Which operators carry a lower bound: 4 electrons in 6 orbitals of CuHF⁻

CuHF⁻, bent to 120°. Bond lengths in Å: Cu–H 1.51. We keep 4 electrons in 6 localized RHF/def2-SVP orbitals, and freeze the other 36. Filled in the mean field: 1 = d(Cu), 2 = σ(Cu–H). Empty: 3 = σ*(Cu–H), 4 = outer σ(Cu–H), 5 = outer hybrid(Cu) + sp(H), 6 = outer π(Cu–H). Outer orbitals lie beyond the valence shells.

Let a_p and b_p remove an up and a down electron from orbital p, and E_pq = a_p†a_q + b_p†b_q. Then H = Σ h_pq E_pq + ½ Σ (pq|rs) (E_pq E_rs − δ_qr E_ps) is defined by these rounded integrals, with h_pq = h_qp and (pq|rs) = (qp|rs) = (rs|pq). Any others are set to zero. That can drop small repulsion integrals, apart from their mean field, which we add to h. With that and the rounding, this H is only a model of the active space. Energies are in millihartree.
h11 = −1791, h22 = −1328, h33 = −864, h44 = −511, h55 = −234, h66 = −694, h12 = −145, h13 = −200, h14 = −81, h15 = 173, h23 = 64, h24 = 216, h25 = 8, h34 = −44, h35 = 64, h45 = −35
(11|11) = 920, (11|22) = 343, (11|33) = 390, (11|44) = 342, (11|55) = 511, (11|66) = 401, (22|22) = 486, (22|33) = 328, (22|44) = 431, (22|55) = 426, (22|66) = 392, (33|33) = 315, (33|44) = 308, (33|55) = 353, (33|66) = 318, (44|44) = 414, (44|55) = 386, (44|66) = 345, (55|55) = 472, (55|66) = 391, (66|66) = 394
(12|12) = 12, (13|13) = 46, (14|14) = 24, (15|15) = 74, (16|16) = 13, (23|23) = 71, (24|24) = 84, (25|25) = 57, (26|26) = 61, (34|34) = 44, (35|35) = 49, (36|36) = 28, (45|45) = 35, (56|56) = 19
(11|12) = 69, (11|13) = 161, (11|14) = 98, (11|15) = −173, (11|23) = 31, (11|24) = −59, (11|34) = 31, (11|35) = −60, (11|45) = −90, (22|12) = 26, (22|13) = 20, (22|14) = −17, (22|23) = −108, (22|24) = −99, (22|25) = −25, (22|34) = 82, (22|35) = 75, (33|12) = 19, (33|13) = 31, (33|15) = −23, (33|23) = −32, (33|24) = −60, (33|25) = −21, (33|34) = 27, (33|35) = 17, (44|12) = 27, (44|13) = 25, (44|15) = −16, (44|23) = −92, (44|24) = −88, (44|25) = −23, (44|34) = 71, (44|35) = 58, (55|12) = 38, (55|13) = 57, (55|14) = 16, (55|15) = −46, (55|23) = −50, (55|24) = −92, (55|34) = 57, (55|35) = 34, (55|45) = −29, (66|12) = 19, (66|13) = 24, (66|15) = −16, (66|23) = −42, (66|24) = −69, (66|34) = 46, (66|35) = 22, (66|45) = −14
(12|13) = 19, (12|15) = −17, (12|24) = −16, (13|14) = 25, (13|15) = −49, (13|35) = −13, (13|45) = −22, (14|15) = −37, (14|23) = 16, (14|35) = −20, (15|35) = 19, (15|45) = 16, (16|26) = −12, (16|36) = −14, (23|24) = 39, (23|25) = 35, (23|34) = −41, (23|35) = −48, (23|45) = −27, (24|34) = −45, (24|35) = −26, (25|34) = −16, (25|35) = −19, (25|45) = −28, (26|46) = −12, (34|35) = 26, (34|45) = 13, (35|45) = 23

E₀ is the lowest energy of this finite-basis H for 4 electrons with total spin 0. ⟨H⟩ is linear in the moments γ_pq = ⟨E_pq⟩ and Γ(pq|rs) = ⟨E_pq E_rs⟩ − δ_qr γ_ps, the spin-free one- and two-electron reduced density matrices (RDMs). As H is real, we can take the state to be real, with γ_pq = γ_qp and Γ(pq|rs) = Γ(rs|pq) = Γ(qp|sr). Minimizing ⟨H⟩ over all values of the moments that meet a chosen set of necessary conditions is a semidefinite program, and gives a lower bound (the variational 2-RDM method, or bootstrap).

Our operators are the excitations E_pq, the triplet excitations M_pq = √6 b_p†a_q, the singlet pairs S_pq = b_q a_p + b_p a_q, the triplet pairs T_pq = √6 a_q a_p, the hole pairs S† and T†, and c_p = √2 a_p and c†. The square roots only clear fractions. Averaging a state over all directions of its spin leaves γ and Γ unchanged, so we always do so, for trial states too. Then γ and Γ determine the averages of our operators' products. Normal ordering gives
⟨E_pq†E_rs⟩ = δ_pr γ_qs + Γ(qp|rs)
⟨M_pq†M_rs⟩ = 3δ_pr γ_qs − Γ(qp|rs) − 2Γ(qs|rp)
⟨T_pq†T_rs⟩ = Γ(pr|qs) − Γ(ps|qr)

The N-representability conditions that we impose are:
- Sum rules, two for the number of electrons and one for the total spin: R = Σ γ_pp − 4, R_pq = Σ_r Γ(pq|rr) − 3γ_pq and V_pq = Σ_r Γ(pr|rq) are zero.
- Box bounds: 0 ≤ γ_pp ≤ 2, 0 ≤ Γ(pp|qq) ≤ 4, and any other γ is within ±1 and Γ within ±2.
- ⟨A†A⟩ ≥ 0 for each single operator A above.
- The square O†O has ⟨O†O⟩ ≥ 0 for every real combination O of the operators in a chosen basis, so that their moment matrix ⟨A†B⟩ is positive semidefinite. It has a block for each type of operator, and the constant 1 counts as type E. Complete blocks give the P (S, T), Q (S†, T†) and G (E, M) conditions.

This H is small enough to diagonalize, so we do that first. To make a trial state, we take the main kets of the exact lowest state, and optimize and round their amplitudes. This trial state, which we don't normalize, gives an upper bound. In its kets, pq creates the singlet pair a_p†b_q† + a_q†b_p†, and pp creates a_p†b_p†.
ψ = 500|11 22⟩ − 37|11 33⟩ − 30|22 33⟩ − 24|11 44⟩ − 21|11 66⟩ − 21|13 22⟩ + 18|22 35⟩ − 15|11 34⟩ − 14|22 55⟩ − 10|11 35⟩ − 9|11 55⟩ − 7|14 23⟩ − 7|22 34⟩ + 7|22 45⟩ − 5|12 66⟩ + 4|11 23⟩ − 4|11 24⟩ − 4|12 33⟩ − 4|22 66⟩ + 3|15 22⟩ − 3|22 44⟩ − 2|11 25⟩ − 2|11 45⟩ + 2|14 22⟩ + 2|33 55⟩ + |12 35⟩ + |13 66⟩ + |23 45⟩
Its energy is U ≈ −3512.066, and its correlation energy, counted from its first ket, is 28. The orbitals hold 1.98, 1.97, 0.03, 0.01, 0.01 and 0.00 electrons. By the gap we mean U minus the lower bound, and by a gain or loss a rise or fall of the lower bound. We also use E₀ to judge our progress and decide when to stop.

We start with all 157 operators in the basis. The bound is then −3514.067, and the gap is 2.001. Adding the T1 and T2 conditions as well, ⟨O†O + OO†⟩ ≥ 0 for every cubic O, would leave 0.276. The question is which of our operators the bound needs, if we let the gap grow to a limit of about 8.3. Choices are made before rounding, and ties or very near ties are broken arbitrarily. Gains, losses and computed bounds follow from the rounded gaps, so a very small gain or loss shows as zero. Moments, matrix entries, weights and other diagnostics are each rounded from unrounded values, so they can disagree in the last digits, or show as zero when small. Numbers are computed in floating point unless they are called proved. Proved bounds are rounded outwards, and the windows between them come from the printed numbers, as do percentages. By the minimizer we mean the optimal moments, taken near their analytic centre if they aren't unique.

Leaving aside the smallest blocks:
block | operators | gap without it | gap with no other block
E | 37 | 5.97 | 54.7
M | 36 | 4.19 | 202.6
S | 21 | 6.14 | 2467
S† | 21 | 3.72 | 3157
T | 15 | 2.432 | 11701
T† | 15 | 2.001 | 11711

The dual solution is a certificate: it writes ⟨H⟩ as the bound plus nonnegative terms, such as weighted squares. A term's slack is its value in ψ, so the slacks add up to the gap and show where the bound, or ψ, falls short. In a tight certificate, an operator's square can therefore have a large weight only if the operator nearly annihilates ψ. A certificate's split into squares isn't unique, so squares that we quote in different places can come from different splits.

These are some of the certificate's main squares:
weight | operator | slack
188 | M55 + 0.8 M33 + 0.78 M44 + 0.71 M22 + … | 0.08
184 | S66 − 0.15 S45 + 0.1 S44 + 0.1 S55 + … | 0.08
149 | E25 + 0.84 E23 + 0.34 E14 + 0.34 E24 + … | 0.11
146 | E15 + 0.49 E35 − 0.48 E11 + 0.73 + … | 0.13
98 | S55 + 0.54 S34 + 0.26 S33 + 0.25 S44 + … | 0.08
80 | S11† + 0.59 S13† − 0.41 S15† + 0.26 S12† + … | 0.05
74 | S22† − 0.25 S23† − 0.17 S14† − 0.14 S24† + … | 0.16
Since S66 takes an electron from the nearly empty outer π(Cu–H), it nearly annihilates ψ, and its square averages to only 0.0079 there.
Since E25 takes an electron from the nearly empty orbital 5, it nearly annihilates ψ, and its square averages to only 0.0016 there.

Losses from leaving out sum rules instead: the R_pp → 0.000; the other R_pq → 0.000; the spin rules → 0.184; all but R → 0.284.

We first remove the whole of blocks T†, c and c†, which leaves a gap of 2.001. We then try removing each operator in turn, and drop E66, M16, M56, M64, M66, S16, S26, S36, S46, S56, S16†, S25†, S26†, S36†, S46†, S56†, T14, T16, T26 and T36, which add little. That leaves a gap of 2.036. From here we remove one operator at a time. Removing an operator is like adding an infinite ε to its diagonal entry in the moment matrix. As ε grows, the bound falls at the rate Z, the operator's diagonal entry in the certificate's Gram matrix. But Z shrinks as other operators take over, at first over the range r = −Z/(dZ/dε). So Zr is a rough guide to the loss. It is usually too low, and far too low if the others can't take over fully. One extra solve gives Z and r for every operator, from the interior-point solver's Hessian on the central path at a barrier weight of gap/200. The first time, we try every removal by solving again. After that we try the four with the least Zr, five at random, and those that lost least when last tried. We take the one that loses least, and the tables show it with a random sample of the others that we tried.

Next we remove these, with the gap after each: M26 → 2.045; M62 → 2.046; E16 → 2.053; E36 → 2.058; E61 → 2.059; E62 → 2.067; M23 → 2.078; T12 → 2.086; E26 → 2.101; S24† → 2.125; M61 → 2.149; E63 → 2.179; E56 → 2.195; E46 → 2.195; E64 → 2.195; E65 → 2.195.

With 94 operators left, the gap is 2.195. We try 9 removals, and show 7.
operator | Z | r | Zr | loss
E54 | 8.0 | 0.0033 | 0.026 | 0.036
M46 | 1.6 | 0.011 | 0.018 | 0.041
M65 | 2.0 | 0.010 | 0.020 | 0.044
S34 | 92 | 0.0037 | 0.34 | 0.95
S22† | 79 | 0.016 | 1.3 | 0.92
T34 | 7.0 | 0.0043 | 0.030 | 0.045
T45 | 7.5 | 0.0036 | 0.027 | 0.048
We remove E54.

With 93 operators left, the gap is 2.231. We try 12 removals, and show 5.
operator | Z | r | Zr | loss
E34 | 52 | 0.0038 | 0.20 | 0.253
E42 | 0.74 | 0.64 | 0.47 | 1.05
M32 | 0.039 | 1.0 | 0.039 | 0.049
M46 | 1.6 | 0.012 | 0.019 | 0.042
M65 | 2.0 | 0.010 | 0.020 | 0.049
We remove M46, which moves an electron from outer π(Cu–H) to outer σ(Cu–H) and flips its spin.
The new minimizer has Γ(33|66) = 0.005 (0.000 in ψ) and Γ(34|66) = 0.0026 (0.0000 in ψ; coefficient 92 in ⟨H⟩, counting every term with this moment). For A = M36, B = M46, C = M63 and D = M65,
⟨A†A⟩ = 3γ66 − 2Γ(33|66) − Γ(36|63) = 0.0081
⟨A†B⟩ = −2Γ(34|66) − Γ(36|64) = −0.0039, ⟨B†B⟩ = 3γ66 − 2Γ(44|66) − Γ(46|64) = 0.012
⟨A†C⟩ = −3Γ(36|36) = −0.0229, ⟨B†C⟩ = −3Γ(36|46) = −0.0069, ⟨C†C⟩ = 3γ33 − 2Γ(33|66) − Γ(36|63) = 0.086
⟨A†D⟩ = −3Γ(36|56) = −0.0033, ⟨B†D⟩ = −3Γ(46|56) = 0.0007, ⟨C†D⟩ = 3γ35 − 2Γ(35|66) − Γ(36|65) = −0.009, ⟨D†D⟩ = 3γ55 − 2Γ(55|66) − Γ(56|65) = 0.018
So O = A + 0.4B + 0.3C + 0.3D has ⟨O†O⟩ = −0.0026, against 0.0044 in ψ.

With 92 operators left, the gap is 2.273. We try 10 removals, and show 8.
operator | Z | r | Zr | loss
E12 | 3.2 | 0.0087 | 0.028 | 0.041
E51 | 0.34 | 0.50 | 0.17 | 0.354
M32 | 0.043 | 1.0 | 0.043 | 0.059
M63 | 0.92 | 0.026 | 0.024 | 0.057
S23† | 4.2 | 0.017 | 0.071 | 0.102
S44† | 0.27 | 1.7 | 0.46 | 0.611
S55† | 0.14 | 2.1 | 0.29 | 0.484
T45 | 7.3 | 0.0040 | 0.029 | 0.044
We remove E12, which moves an electron from σ(Cu–H) to d(Cu).

Next we remove these, with the gap after each: M65 → 2.352; M36 → 2.365; M63 → 2.365.

With 88 operators left, the gap is 2.365. We try 10 removals, and show 8.
operator | Z | r | Zr | loss
E21 | 3.3 | 0.017 | 0.056 | 0.060
M25 | 7.1 | 0.0050 | 0.036 | 0.089
M52 | 0.012 | 2.7 | 0.032 | 0.058
S23† | 5.0 | 0.018 | 0.090 | 0.166
S34† | 0.53 | 1.0 | 0.53 | 0.71
T23 | 10 | 0.015 | 0.15 | 0.180
T34 | 8.4 | 0.0048 | 0.040 | 0.060
T45 | 7.3 | 0.0039 | 0.028 | 0.037
We remove T45.
The new minimizer has Γ(35|44) = −0.0026 (−0.0001 in ψ; coefficient 116 in ⟨H⟩) and Γ(14|55) = −0.0006 (0.0002 in ψ; coefficient 32 in ⟨H⟩). For A = T15, B = T45, C = T34 and D = T13,
⟨A†A⟩ = Γ(11|55) − Γ(15|51) = 0.0038
⟨A†B⟩ = Γ(14|55) − Γ(15|54) = −0.0013, ⟨B†B⟩ = Γ(44|55) − Γ(45|54) = 0.0050
⟨A†C⟩ = Γ(13|54) − Γ(14|53) = 0.0002, ⟨B†C⟩ = Γ(34|45) − Γ(35|44) = 0.0037, ⟨C†C⟩ = Γ(33|44) − Γ(34|43) = 0.0054
⟨A†D⟩ = Γ(11|35) − Γ(13|51) = 0.0115, ⟨B†D⟩ = Γ(14|35) − Γ(15|34) = 0.0026, ⟨C†D⟩ = Γ(13|34) − Γ(14|33) = −0.0011, ⟨D†D⟩ = Γ(11|33) − Γ(13|31) = 0.0371
So O = A + 0.6B − 0.5C − 0.4D has ⟨O†O⟩ = −0.0020, against 0.0030 in ψ.

With 87 operators left, the gap is 2.402. We try 14 removals, and show 6.
operator | Z | r | Zr | loss
E21 | 3.2 | 0.016 | 0.051 | 0.052
E43 | 5.1 | 0.012 | 0.061 | 0.084
M14 | 7.6 | 0.0090 | 0.068 | 0.096
S14 | 32 | 0.0061 | 0.20 | 0.221
S25 | 95 | 0.0028 | 0.27 | 0.192
T34 | 6.5 | 0.0090 | 0.059 | 0.096
We remove E21, which moves an electron from d(Cu) to σ(Cu–H).

With 86 operators left, the gap is 2.454. We try 9 removals, and show 8.
operator | Z | r | Zr | loss
E23 | 108 | 0.019 | 2.1 | 7.42
E43 | 4.1 | 0.012 | 0.049 | 0.068
M25 | 8.3 | 0.0056 | 0.046 | 0.108
M33 | 125 | 0.0028 | 0.35 | 0.64
M52 | 0.014 | 2.8 | 0.039 | 0.063
S13† | 30 | 0.018 | 0.54 | 0.75
T15 | 47 | 0.0029 | 0.14 | 0.223
T34 | 6.2 | 0.0079 | 0.049 | 0.084
We remove M52.

Next we remove these, with the gap after each: E53 → 2.579; M25 → 2.637; T34 → 2.715.

With 82 operators left, the gap is 2.715. We try 11 removals, and show 6.
operator | Z | r | Zr | loss
E34 | 23 | 0.0039 | 0.090 | 0.121
E45 | 25 | 0.0042 | 0.11 | 0.147
M42 | 0.19 | 1.8 | 0.34 | 0.73
S15 | 135 | 0.0018 | 0.24 | 0.164
T13 | 4.8 | 0.019 | 0.091 | 0.100
T35 | 23 | 0.0049 | 0.11 | 0.44
We remove T13, which takes a triplet pair from d(Cu) and σ*(Cu–H).
The new minimizer has Γ(22|44) = 0.0003 (0.0026 in ψ) and Γ(12|34) = −0.0051 (−0.0017 in ψ; coefficient 0 in ⟨H⟩). For A = T24 and B = T13,
⟨A†A⟩ = Γ(22|44) − Γ(24|42) = 0.0002
⟨A†B⟩ = Γ(12|34) − Γ(14|32) = −0.0113, ⟨B†B⟩ = Γ(11|33) − Γ(13|31) = 0.039
So O = A + 0.3B has ⟨O†O⟩ = −0.0031, against 0.0040 in ψ.

With 81 operators left, the gap is 2.815. We try 15 removals, and show 9.
operator | Z | r | Zr | loss
E14 | 45 | 0.0072 | 0.32 | 0.60
E32 | 1.3 | 0.79 | 1.0 | 1.55
E34 | 24 | 0.0041 | 0.10 | 0.129
M21 | 2.1 | 0.046 | 0.10 | 1.40
S24 | 64 | 0.0013 | 0.083 | 54.4
S33† | 0.66 | 1.9 | 1.3 | 1.87
S44† | 0.32 | 2.0 | 0.64 | 0.83
T15 | 13 | 0.0041 | 0.053 | 0.18
T46 | 20 | 0.0065 | 0.13 | 0.106
We remove T46, which takes a triplet pair from outer σ(Cu–H) and outer π(Cu–H).
The new minimizer has Γ(45|66) = −0.004 (0.000 in ψ; coefficient −28 in ⟨H⟩) and Γ(46|65) = 0.0018 (0.0000 in ψ; coefficient 0 in ⟨H⟩). For A = T46 and B = T56,
⟨A†A⟩ = Γ(44|66) − Γ(46|64) = 0.001
⟨A†B⟩ = Γ(45|66) − Γ(46|65) = −0.0057, ⟨B†B⟩ = Γ(55|66) − Γ(56|65) = 0.002
So O = A + 0.9B has ⟨O†O⟩ = −0.0076, against 0 in ψ.

Next we remove T56, which leaves a gap of 2.921.

With 79 operators left, the gap is 2.921. We try 15 removals, and show 7.
operator | Z | r | Zr | loss
1 | 232 | 0.00085 | 0.20 | 0.29
M44 | 123 | 0.0021 | 0.26 | 0.54
S15 | 164 | 0.0035 | 0.57 | 0.28
S22 | 2.1 | 1.4 | 2.9 | 7.06
S14† | 8.3 | 0.020 | 0.17 | 0.19
S23† | 5.0 | 0.022 | 0.11 | 0.23
T15 | 12 | 0.0052 | 0.062 | 0.15
We remove T15.
The new minimizer has Γ(12|54) = −0.0029 (−0.0006 in ψ; coefficient 0 in ⟨H⟩) and Γ(14|52) = 0.0027 (0.0011 in ψ; coefficient 0 in ⟨H⟩). For A = T24 and B = T15,
⟨A†A⟩ = Γ(22|44) − Γ(24|42) = 0.000
⟨A†B⟩ = Γ(12|54) − Γ(14|52) = −0.0056, ⟨B†B⟩ = Γ(11|55) − Γ(15|51) = 0.002
So O = A + 0.8B has ⟨O†O⟩ = −0.0077, against 0.0039 in ψ.

Next we remove these, with the gap after each: S14† → 3.23; E34 → 3.42.

With 76 operators left, the gap is 3.42. We try 16 removals, and show 6.
operator | Z | r | Zr | loss
E43 | 4.8 | 0.020 | 0.10 | 0.16
M41 | 0.071 | 2.7 | 0.19 | 0.29
M45 | 12 | 0.0084 | 0.10 | 0.23
S15† | 13 | 0.017 | 0.22 | 0.29
T23 | 8.7 | 0.032 | 0.28 | 0.50
T24 | 34 | 0.0021 | 0.071 | 1.07
We remove E43, which moves an electron from σ*(Cu–H) to outer σ(Cu–H). That makes the constant matter more: its loss rises from 0.78 to 1.68.
The new minimizer has Γ(25|34) = −0.012 (0.000 in ψ; coefficient −32 in ⟨H⟩). For A = E25, B = E43, C = E32 and D = E52,
⟨A†A⟩ = γ55 + Γ(25|52) = 0.0043
⟨A†B⟩ = Γ(25|34) = −0.0115, ⟨B†B⟩ = γ33 + Γ(34|43) = 0.034
⟨A†C⟩ = Γ(23|25) = −0.048, ⟨B†C⟩ = Γ(23|43) = 0.00, ⟨C†C⟩ = γ22 + Γ(23|32) = 1.96
⟨A†D⟩ = Γ(25|25) = −0.049, ⟨B†D⟩ = Γ(25|43) = 0.00, ⟨C†D⟩ = Γ(23|52) = 0.01, ⟨D†D⟩ = γ22 + Γ(25|52) = 1.97
So O = A + 0.3B + 0.02C + 0.02D has ⟨O†O⟩ = −0.0018, against 0.0029 in ψ.

Next we remove M45, which leaves a gap of 3.82.

With 74 operators left, the gap is 3.82. We try 19 removals, and show 7.
operator | Z | r | Zr | loss
M11 | 110 | 0.0078 | 0.86 | 2.76
M21 | 3.0 | 0.040 | 0.12 | 1.59
M41 | 0.11 | 3.4 | 0.37 | 0.59
M55 | 177 | 0.0063 | 1.1 | 1.56
S14 | 37 | 0.011 | 0.41 | 0.46
S45† | 0.15 | 1.3 | 0.20 | 0.28
S66† | 0.26 | 2.5 | 0.65 | 0.89
We remove S45†.

With 73 operators left, the gap is 4.10. We try 18 removals, and show 7.
operator | Z | r | Zr | loss
E25 | 108 | 0.0048 | 0.52 | 3.64
M32 | 0.094 | 3.1 | 0.29 | 0.50
M41 | 0.15 | 3.6 | 0.54 | 0.79
S14 | 36 | 0.011 | 0.40 | 0.45
S15 | 156 | 0.0039 | 0.61 | 0.71
S12† | 15 | 0.042 | 0.63 | 1.70
S15† | 8.0 | 0.023 | 0.18 | 0.29
We remove S15†.

Next we remove these, with the gap after each: E44 → 4.82; S25 → 5.33; E51 → 6.00.

With 69 operators left, the gap is 6.00. We try 20 removals, and show 5.
operator | Z | r | Zr | loss
E52 | 0.39 | 1.1 | 0.43 | 0.65
M32 | 0.13 | 3.5 | 0.46 | 0.84
M43 | 6.1 | 0.11 | 0.67 | 1.31
M53 | 4.4 | 0.088 | 0.39 | 1.57
T24 | 40 | 0.0078 | 0.31 | 1.53
We remove E52.
The new minimizer has Γ(25|25) = −0.068 (−0.036 in ψ; coefficient 57 in ⟨H⟩) and γ35 = −0.007 (−0.003 in ψ; coefficient 128 in ⟨H⟩). For A = E25, B = E23, C = E32 and D = E52,
⟨A†A⟩ = γ55 + Γ(25|52) = 0.00406
⟨A†B⟩ = γ35 + Γ(23|52) = 0.00145, ⟨B†B⟩ = γ33 + Γ(23|32) = 0.0248
⟨A†C⟩ = Γ(23|25) = −0.0487, ⟨B†C⟩ = Γ(23|23) = −0.145, ⟨C†C⟩ = γ22 + Γ(23|32) = 1.95
⟨A†D⟩ = Γ(25|25) = −0.0680, ⟨B†D⟩ = Γ(23|25) = −0.049, ⟨C†D⟩ = Γ(23|52) = 0.01, ⟨D†D⟩ = γ22 + Γ(25|52) = 1.96
So O = A + 0.3B + 0.05C + 0.04D has ⟨O†O⟩ = −0.00062, against 0.0011 in ψ.

With 68 operators left, the gap is 6.65. We try 15 removals, and show 7.
operator | Z | r | Zr | loss
E14 | 31 | 0.021 | 0.65 | 1.85
E23 | 63 | 0.033 | 2.1 | 54.5
M42 | 0.29 | 3.5 | 1.0 | 1.74
M54 | 23 | 0.074 | 1.7 | 7.51
S13† | 12 | 0.053 | 0.64 | 1.00
S55† | 0.21 | 2.5 | 0.53 | 0.79
T24 | 42 | 0.010 | 0.42 | 1.59
We remove S55†.

Next we remove S66†, which leaves a gap of 8.20.

Every removal that we try now would take the gap past our limit, so we stop. A check of all the removals shows that the cheapest, of M32, would raise it to 9.05. We end with these 66 operators, for which the bound is −3520.27 and the gap is 8.20:
Block E: 1, E11, E13, E14, E15, E22, E23, E24, E25, E31, E32, E33, E35, E41, E42, E45, E55
Block M: all but M16, M23, M25, M26, M36, M45, M46, M52, M56, M61, M62, M63, M64, M65 and M66
Block S: all but S16, S25, S26, S36, S46 and S56
Block S†: S11†, S12†, S13†, S22†, S23†, S33†, S34†, S35†, S44†
Block T: T23, T24, T25, T35

Losses don't add. Two operators that can stand in for each other lose more together than the sum, and two that need each other lose less. We try a random 40 of the 1333 pairs that share an orbital or a block. These are the three that lose most relative to the sum, the two that lose least, and two more at random:
A | B | without A | without B | without both
E14 | M34 | 1.70 | 2.96 | 10.58
E24 | S14 | 3.65 | 1.17 | 5.85
E42 | M24 | 1.57 | 11.90 | 102.4
M11 | S11† | 6.74 | 4.36 | 171.8
M24 | M31 | 11.90 | 2.71 | 15.72
M34 | S13† | 2.96 | 1.12 | 3.43
S33† | S34† | 2.46 | 1.19 | 2.97

The sum-of-squares certificate for the conditions that we chose, rounded to rational numbers and verified in exact arithmetic, proves E₀ ≥ −3520.27. These are some of its main squares:
weight | operator | slack
284 | M55 + 0.76 M33 + 0.67 M44 + 0.61 M22 + … | 0.2
253 | S66 + 0.06 S22 − 0.03 S13 + 0.03 S33 + … | 0.3
180 | S35 + 0.55 S55 + 0.31 S45 + 0.27 S33 + … | 0.2
148 | M15 − 0.3 M13 + 0.26 M11 − 0.19 M14 + … | 0.6
132 | E11 − 0.93 E35 + 0.63 E55 − 1.49 + … | 1.1
73 | S22† − 0.3 S23† + 0.1 S12† + 0.08 S33† + … | 0.8
To see why S66 and S22 go together, note that S66|11 66⟩ = S22|11 22⟩. These kets have amplitudes −21 and 500 in ψ, so they cancel in S66 + 0.042 S22. Its square averages to 0.0011 in ψ, against 0.0079 for S66 alone.
Note that S22†|11 33⟩ = S33†|11 22⟩. These kets have amplitudes −37 and 500 in ψ, so they cancel in S22† + 0.074 S33†. Its square averages to 0.028 in ψ, against 0.049 for S22† alone.

With the trial state, we have proved −3520.27 ≤ E₀ ≤ −3512.06, a window of 8.21, or 29% of ψ's correlation energy. Our earlier diagonalization gave E₀ ≈ −3512.34, so the lower bound is off by 7.93 and the upper by 0.28.